Freezing one spin at a time: a lower bound for an acyclic C₁₃H₁₅ cation in the Hubbard model

The neutral parent is C₁₃H₁₅, with the SMILES [CH2]C=CC(C=CC=C)=C(C=C)C=C. Its 13 carbons, numbered in that order, have one π orbital each, and the 12 bonds are 1–2–…–8, 9–10–11, 12–13, 4–9 and 9–12. The Hamiltonian is H = −t Σ hᵢⱼ + U Σ nᵢ↑nᵢ↓, where hᵢⱼ = Σσ (c†ᵢσ cⱼσ + h.c.) hops along a bond. Here t = 1 and U = 4, so energies are in units of t.

We bound E₀, the lowest energy of this finite lattice model with 12 π electrons, from below using only 13×13 matrices.

Bounds are rounded outwards (lower ones down, upper ones up), unless marked “about”. Gaps and percentages come from the printed numbers.

The Hückel levels are ±2.198, ±1.655, ±1.503, ±1 (twice), ±0.409 and 0, so 12 free electrons close a shell below a gap of 0.409. Minimizing the one-body part and the interaction separately gives about −15.53. From above, the best determinant found, which breaks spin symmetry with |n↑ − n↓| up to 0.87, gives −6.471 and a matrix-product state of bond dimension 200 gives E₀ ≤ −8.260, a correlation energy of 1.789.

Every multiplet has a state with six electrons of each spin. Write H = H↑ + H↓, where H↑ has the up spins' one-body terms and half of the interaction. The down electrons don't move in H↑ (a Falicov–Kimball model), so its minimum is found by freezing them on six atoms, raising those by 2, and filling the lowest six levels. H↓ has the same minimum. There are 1,716 patterns, in 1,044 symmetry classes, and all were bounded in interval arithmetic in 0.1 s. These are the lowest eight and the highest two. A bond is cut if just one of its ends holds a frozen electron.

frozen on | equivalent patterns | bonds cut | moving electrons there | energy ≥
{1, 3, 5, 9, 11, 13} | 1 | 10 | 0.89 | −4.7110
{1, 3, 5, 7, 11, 13} | 1 | 9 | 0.85 | −4.6864
{1, 3, 8, 9, 11, 13} | 1 | 9 | 0.87 | −4.6524
{1, 3, 7, 9, 11, 13} | 1 | 10 | 0.90 | −4.6517
{1, 5, 7, 9, 11, 13} | 1 | 10 | 0.89 | −4.6220
{1, 6, 8, 9, 11, 13} | 1 | 9 | 0.87 | −4.6038
{1, 3, 6, 8, 11, 13} | 1 | 8 | 0.85 | −4.5986
{2, 6, 8, 9, 11, 13} | 1 | 10 | 0.90 | −4.5928
{1, 2, 3, 4, 5, 6} | 1 | 2 | 1.60 | −3.4074
{3, 4, 5, 6, 7, 9} | 1 | 4 | 1.40 | −3.3848

With {1, 3, 5, 9, 11, 13} frozen, the filled levels are −1.559, −1.327, −0.841, −0.484, −0.414 and −0.086, and the next is 1.257. Before rounding, the filled levels add up to the table's first energy, so E₀ ≥ 2×(−4.7110) = −9.4220. That closes 84% of the distance from −15.53 to the upper bound and leaves 65% of the correlation energy.

Nothing yet makes the frozen and the moving electrons share one density, as the two spins do at Sᶻ = 0 in any multiplet. Adding Σ wᵢ(nᵢ↑ − nᵢ↓) to H↑ and subtracting it from H↓ leaves H unchanged, and keeps the halves mirror images. A moving electron now pays wᵢ and a frozen one −wᵢ. The table gives mean densities per spin and atom for the pattern above, each rounded on its own, and tuned values of w, with w₁ = 0.

equivalent atoms | frozen | moving | trial state | w
1 | 1 | 0.11 | 0.47 | 0
2 | 0 | 0.80 | 0.47 | 0.11
3 | 1 | 0.16 | 0.43 | 0.05
4 | 0 | 0.78 | 0.43 | 0.13
5 | 1 | 0.17 | 0.48 | 0.08
6 | 0 | 0.74 | 0.48 | 0.08
7 | 0 | 0.49 | 0.49 | 0.11
8 | 0 | 0.69 | 0.49 | 0.01
9 | 1 | 0.20 | 0.40 | 0.1
10, 12 | 0 | 0.81 | 0.46 | 0.1
11, 13 | 1 | 0.12 | 0.46 | 0.01

lowest patterns now | bonds cut | filled levels' sum ≥ | Σw over the pattern | energy ≥
{4, 6, 8, 9, 11, 13} | 9 | −4.1199 | 0.34 | −4.4599
{2, 4, 6, 9, 11, 13} | 10 | −4.0192 | 0.44 | −4.4592
{1, 3, 4, 6, 8, 10} | 9 | −4.0889 | 0.37 | −4.4589
{1, 3, 5, 7, 9, 11} | 11 | −4.1086 | 0.35 | −4.4586
{2, 6, 8, 9, 11, 13} | 10 | −4.1378 | 0.32 | −4.4578
{2, 4, 6, 8, 11, 13} | 10 | −4.1058 | 0.35 | −4.4558

So E₀ ≥ 2×(−4.4599) = −8.9198, and the gap shrinks by 43%, to 37% of the correlation energy. For other U and electron numbers N the same steps give:

U | N | a lowest pattern at w = 0 | bonds cut | E₀ ≥ | with tuned w | E₀ ≤ (determinant)
−4 | 12 | {2, 4, 6, 8, 10, 12} | 12 | −32.127 | −31.823 | −29.606
0.5 | 12 | {1, 3, 5, 9, 11, 13} | 10 | −14.363 | −14.240 | −14.133
2 | 12 | {1, 3, 5, 9, 11, 13} | 10 | −11.692 | −11.323 | −10.012
8 | 12 | {1, 3, 5, 7, 11, 13} | 9 | −7.119 | −6.624 | −3.997
16 | 12 | {1, 3, 6, 8, 11, 13} | 8 | −5.484 | −5.018 | −2.875
4 | 10 | {1, 5, 8, 11, 13} | 6 | −11.030 | −10.346 | −7.914
4 | 14 | {2, 4, 6, 7, 8, 10, 12} | 10 | −5.422 | −4.920 | −2.471